Local-energy lower bounds in the Pᵉ sector of (K⁻, π⁻, ⁴He)

Particle 1 is a kaon of mass 3.537, 2 is a pion of mass 1, and 3 is a ⁴He nucleus of mass 26.71, idealized as nonrelativistic point charges in continuous space. With ħ, e and the pion's mass set to 1,
H = p₁²/7.074 + p₂²/2 + p₃²/53.42 − 2/r₁ − 2/r₂ + 1/r₁₂,
where r₁ and r₂ are measured from particle 3 and p₃ = −p₁ − p₂.
The Pᵉ sector has L = 1 and even parity. It has no s orbitals, so its continuum starts at E∞ = −1.56169653…, the 2p energy of (K⁻, ⁴He), whose reduced mass is about 3.123. Bound the bottom E₁ of its spectrum from below without knowing any higher level, with gaps relative to the binding energy B = E∞ − E₁.

Bounds and the final range are rounded outwards (lower ends down, upper ends up). Gaps come from the printed numbers.

Barta's inequality. Every function of the sector with L_z = 1 is A times a function of r₁, r₂, r₁₂, with wⱼ = xⱼ + iyⱼ and A = w₁z₂ − z₁w₂. Take φ = N exp(−S) with N = A, which needn't be normalizable. Writing ψ = φf gives ⟨H⟩ = ∫ |φ|² Σᵢ|∇ᵢf|²/(2mᵢ) + ⟨Hφ/φ⟩, so E₁ is at least the infimum of the local energy Hφ/φ = V + Σᵢ(ΔᵢS − |∇ᵢS|² + 2∇ᵢS·∇ᵢN/N)/(2mᵢ), as the kinetic energy annihilates N. The poles of the potential V cancel if S's slope in each distance is exactly that pair's reduced mass times its attraction, divided by 1 plus the order of N's zero where that pair meets, here 3.1233931 × 2/2, (2671/2771) × 2/2 and −(3537/4537) × 1/2. That gives S₀ ≈ 3.12339r₁ + 0.963912r₂ − 0.389795r₁₂ and, with θᵢ the angle at particle i,
Hφ/φ ≈ −2.141 + 0.344 cos θ₁ + 0.376 cos θ₂ − 0.113 cos θ₃.
This is least on a straight line, since a stationary triangle would need all three cosines' coefficients to share a strict sign. With particle 1, 2 or 3 in the middle it is −2.222, −2.286 or −1.308, so E₁ ≥ −2.286. Dropping the repulsion and p₃² gives −2.2685, which is better. From above, 126 Hylleraas terms give E₁ ≤ −1.688911, which sets the scale B ≈ 0.1272.

Cubic corrections. Take S = S₀ + P/(ℓ² + r₁² + r₂²) with ℓ = 2, where the cubic P leaves those slopes unchanged wherever two particles meet. Hφ/φ is concave in P, so the best P solves a convex problem. Its terms were dropped one at a time, always the one least missed on a sample of triangles. The table admits them in the reverse order, and gives the best bound so far:
term added | E₁ ≥ | gap/B
r₁³ | −2.286 | 4.7
r₂² | −2.285 | 4.7
r₂(r₁² − r₁₂²) | −2.128 | 3.5
r₂³ | −1.963 | 2.2
[r₁r₂(r₁ + r₂ − r₁₂) + r₁₂(r₁² + r₂²)/2] | −1.924 | 1.8
r₁(r₂² − r₁₂²) | −1.9 | 1.7
r₁₂³ | −1.815 | 0.99
r₁² | −1.7554 | 0.52
r₁₂² | −1.7472 | 0.46
r₁₂(r₁² − r₂²) | −1.7464 | 0.45
With all the terms, ℓ = 0.8 gives −1.7558, ℓ = 4 gives −1.7639 and ℓ = 9 gives −1.831.

Certificates. Clearing denominators turns Hφ/φ − E into a polynomial of degree 11, and its Bernstein coefficients are checked to be nonnegative on boxes of size and shape that cover all triangles, however large. With P's coefficients rounded, which can cost a little,
P = 0.6r₂² − 0.46r₁³ − 0.24r₂³ − 0.32r₂(r₁² − r₁₂²) proves E₁ ≥ −1.963;
P = 0.84r₂² − 0.57r₁³ − 0.37r₂³ − 0.13r₁(r₂² − r₁₂²) − 0.24r₂(r₁² − r₁₂²) + 0.21[r₁r₂(r₁ + r₂ − r₁₂) + r₁₂(r₁² + r₂²)/2] proves E₁ ≥ −1.906;
P = 1.24r₁² + 0.723r₂² − 0.906r₁³ − 0.49r₂³ − 0.219r₁₂³ − 0.292r₁(r₂² − r₁₂²) − 0.47r₂(r₁² − r₁₂²) + 0.41[r₁r₂(r₁ + r₂ − r₁₂) + r₁₂(r₁² + r₂²)/2] proves E₁ ≥ −1.756. On a few triangles, the local energy of S₀ compares as follows with that for the last P, whose three parts use the unrounded slopes:
r₁, r₂, r₁₂ | Hφ/φ for S₀ | S's three slopes | V | terms linear in S | quadratic term | Hφ/φ
0.7, 1.4, 0.7 | −2.222 | 3.16, 0.868, −0.237 | −2.857 | 3.279 | −2.139 | −1.717
0.7, 1.4, 1.4 | −1.754 | 3.17, 0.952, −0.199 | −3.571 | 3.851 | −1.924 | −1.644
0.7, 3.5, 2.8 | −2.222 | 3.14, 0.554, 0.0172 | −3.071429 | 3.201266 | −1.802344 | −1.672507
0.7, 3.5, 4.2 | −1.308 | 3.18, 0.702, −0.0581 | −3.19048 | 3.23472 | −1.69507 | −1.65083
1.4, 0.7, 0.7 | −2.285 | 2.85, 1.01, −0.264 | −2.857 | 3.272 | −2.040 | −1.625
1.4, 2.1, 2.8 | −1.548 | 2.96, 0.905, −0.123 | −2.024 | 1.986 | −1.645 | −1.683
2.8, 3.5, 0.7 | −2.222 | 2.72, 0.747, −0.256 | 0.143 | 0.131 | −1.594 | −1.320
3.5, 1.4, 2.8 | −2.013 | 2.28, 1.12, −0.106 | −1.643 | 1.933 | −1.527 | −1.237

What holds the cubic bound down at ℓ = 2. The dual optimum (uncertified) is a distribution over the triangles where Hφ/φ is least. Each row merges nearby triangles and shows the heaviest:
weight | r₁, r₂, r₁₂
70% | 0.96, 3.13, 3.51
15% | 0.10, 2.11, 2.01 (flat)
12% | infinitely large, as 1.00 : 0.73 : 0.27 (flat)
3% | 1.29, ≈ 0, 1.29 (flat)
< 1% | all others

Higher degrees. Take S = S₀ + P/(ℓ² + r₁² + r₂²)ⁿ, with P of degree 2n + 1 and ℓ from a coarse scan:
n | coefficients | ℓ | E₁ ≥ | gap/B | seconds
1 | 10 | 2 | −1.7464 | 0.45 | 3
2 | 40 | 1 | −1.69266 | 0.029 | 30
3 | 98 | 2 | −1.68941 | 0.0039 | 200
So −1.68941 ≤ E₁ ≤ −1.688911. The binding energy lies between 0.127214 and 0.127714.